A wire with two sharp bends

A hard-walled strip of width 1 has mitred corners. Its centre line comes from infinity, turns 105° left at A, runs 1, turns 30° left at B, and goes on for ever. Bound the eigenvalues λₙ of −∇² below the continuum's edge π².

Bounds are rounded outwards (lower ones down, upper ones up). Gaps and binding energies come from the printed numbers.

Let the two leads start 1/4 beyond the first and last inner corners. Cut each lead off. A hard wall at the cut raises the levels. A Robin wall with the coefficient κ = √(t − ε), where t is that lead's threshold, can only lower any level that lies below the energy ε. With ε at the edge, finite elements (Lehmann–Goerisch from below, Ritz from above) bracket the count:

lead kept, in widths | Robin levels ≥ | hard levels ≤ | count | time
0 | 7.945, 12.38 | 10.05 | 0 to 1 | 0.4 s
1/2 | 8.373, 10.98 | 8.914, 14.27 | 1 | 0.5 s
3/2 | 8.560, 10.26 | 8.617, 11.47 | 1 | 0.6 s

Putting ε at the level gives the lower bound below, and trial tails that decay at the rate κ give the upper one. Binding is the edge minus the upper bound.

n | κ | lower | upper | binding/edge | gap/binding
1 | 1.131 | 8.5867 | 8.5884 | 13.0% | 0.13%

So exactly one level lies below the edge. By the same method, a lone bend has its lowest level in [9.8597, 9.8599] at 30° and [8.6429, 8.6454] at 105°. So by the upper bounds λ₁ binds 1.05 times as strongly as the sharpest bend alone. The table gives the trial probabilities (uncertified).

n | AB | both ends
1 | 41.2% | 58.8%